⁹¹Ru in the p1/2–g9/2 shell model with a surface delta force, spin 1/2

⁹¹Ru is modelled as six protons and nine neutrons outside an inert ⁷⁶Sr core, in the finite basis of the orbits 1p1/2 and 0g9/2 at ε = 0 and 0.9 MeV. They interact only through the surface delta force −4πA δ(Ω₁₂), with all radial integrals set to 1 and A = 0.25 MeV for pairs of isospin 0 and 0.2 MeV for isospin 1. Bound E, the lowest of the 282 levels with spin I = 1/2 and either parity.

Bounds are rounded outwards (lower ones down, upper ones up). Gaps come from the printed numbers.

Diagonal elements of the interaction V, in MeV:
p1/2–p1/2, J = 0, 1: −0.20, −0.25
p1/2–g9/2, J = 4, 5: −0.50, −0.27 (T = 0) and 0, −0.18 (T = 1)
g9/2–g9/2, J = 0…9: −1.00, −0.64, −0.24, −0.28, −0.13, −0.23, −0.07, −0.25, −0.04, −0.45
Between J = 0 pairs in p1/2, g9/2, V ≈ [−0.20, −0.45; −0.45, −1.00].

Average over all determinants of protons (p1/2)² (g9/2)⁴, neutrons (p1/2)² (g9/2)⁷. Pair counts times means of the unrounded V, isospin 0 then 1, are 3·(−0.250) + 3·(−0.200) for p1/2–p1/2, 11·(−0.375) + 33·(−0.100) for p1/2–g9/2 and 15.4·(−0.341) + 39.6·(−0.111) for g9/2–g9/2. With Σε = 9.9, this centroid, taken without regard to spin, is −8.52.

H is the sum over 105 pairs of V + (ε₁ + ε₂)/14, whose lowest eigenvalues, with their (J, T), are at least −1.095 (0⁺, 1), −0.704 (1⁺, 0), −0.436 (4⁻, 0) and −0.325 (9⁺, 0). So E ≥ 105·(−1.095) ≥ −114.98. By Sasaki's bound one pair state holds at most (15 − 1)/2 = 7 pairs, so filling the multiplets gives E ≥ 21·(−1.095) + 21·(−0.704) + 63·(−0.436) ≥ −65.25.

Minimizing ⟨H⟩ over two-body density matrices that obey necessary conditions gives a lower bound. Coupled to good angular momentum, the matrix has 18 entries, with ⟨I²⟩ = 3/4 and ⟨T²⟩ ≥ 15/4. D, Q and G require ⟨O†O⟩ ≥ 0 for O = aa, a†a† and a†a, and T1 and T2 require ⟨O†O + OO†⟩ ≥ 0 for a†a†a† and a†a†a, in blocks labelled by the rank, parity and isospin of O. Where a row's optimum clearly violates a block not yet imposed, one is named. The last row gives up isospin averaging, to fix exactly Z = 6 valence protons.
conditions | blocks, largest size | E ≥ | gap | violated eigenvalue | time
D | 14, 2 | −75.34 | 3192% | G(1⁺, 0): −22 | 9 ms
DQ | 28, 2 | −29.94 | 955% | G(1⁺, 0): −3.3 | 10 ms
DG | 38, 2 | −13.36 | 138% | Q(1⁺, 0): −0.20 | 20 ms
DQG | 52, 2 | −12.99 | 120% | T2(5/2⁺, 1/2): −0.31 | 30 ms
+T1 | 93, 5 | −12.81 | 111% | T2(5/2⁺, 1/2): −0.17 | 50 ms
+T2 | 140, 16 | −11.96 | 69% | – | 0.1 s
+sharp Z | 156, 32 | −11.86 | 65% | – | 0.3 s
From above, diagonalization in the better parity sector (6,345 states, 0.8 s) gives −10.55. So −11.86 ≤ E ≤ −10.55 MeV, with the lower bound from the +sharp Z row, whose own certificate isn't printed. Gaps to that upper bound are shares of 2.03 MeV, the trial state's gain below the centroid.

In the trial state, the DQG certificate's squares make up its gap of 2.44 MeV (G 86%, Q 14%). Of its 24 G blocks, these matter most. Listed, from unrounded values, are the lowest eigenvalue at the DQ optimum, the MeV lost if the block is dropped, its squares' value in the trial state, and the main transitions in its leading square.
block | eigenvalue | loss | value | transitions
(1⁺, 1) | −0.90 | 0.91 | 0.66 | 72% g9/2→g9/2, 28% p1/2→p1/2
(3⁺, 0) | −0.92 | 0.58 | 0.02 | 100% g9/2→g9/2
(5⁻, 0) | −1.87 | 0.42 | 0.80 | 81% g9/2→p1/2, 19% p1/2→g9/2
(5⁺, 0) | −1.08 | 0.40 | 0.04 | 100% g9/2→g9/2
(7⁺, 0) | −1.03 | 0.21 | 0.05 | 100% g9/2→g9/2
(1⁺, 0) | −3.32 | 0.19 | 0.23 | 59% p1/2→p1/2, 41% g9/2→g9/2
(2⁺, 1) | 0.22 | 0.0096 | 0.22 | 100% g9/2→g9/2

The orbits' occupations (uncertified), and the number of pairs in the fullest J = 0 isotriplet:
optimum | p1/2 | g9/2 | pairs
DQ | 2.10 | 12.90 | 22.00
DQG | 3.70 | 11.30 | 3.81
+T1 | 3.59 | 11.41 | 4.02
+T2 | 3.63 | 11.37 | 3.85
diagonalization | 2.81 | 12.19 | 3.52

The lowest level of each of these spins, with the same H, has these two lower bounds and upper bound:
I | DQG | +T2, proton number fixed exactly | E ≤
1/2 | −12.99 | −11.86 | −10.55
3/2 | −12.98 | −11.84 | −10.51
5/2 | −12.96 | −11.81 | −10.64
7/2 | −12.94 | −11.77 | −10.79
9/2 | −12.90 | −11.72 | −11.24
11/2 | −12.86 | −11.66 | −10.58
13/2 | −12.81 | −11.58 | −10.63
These figures can't order I = 1/2, 3/2, 5/2, 7/2, 11/2 or 13/2 against I = 9/2.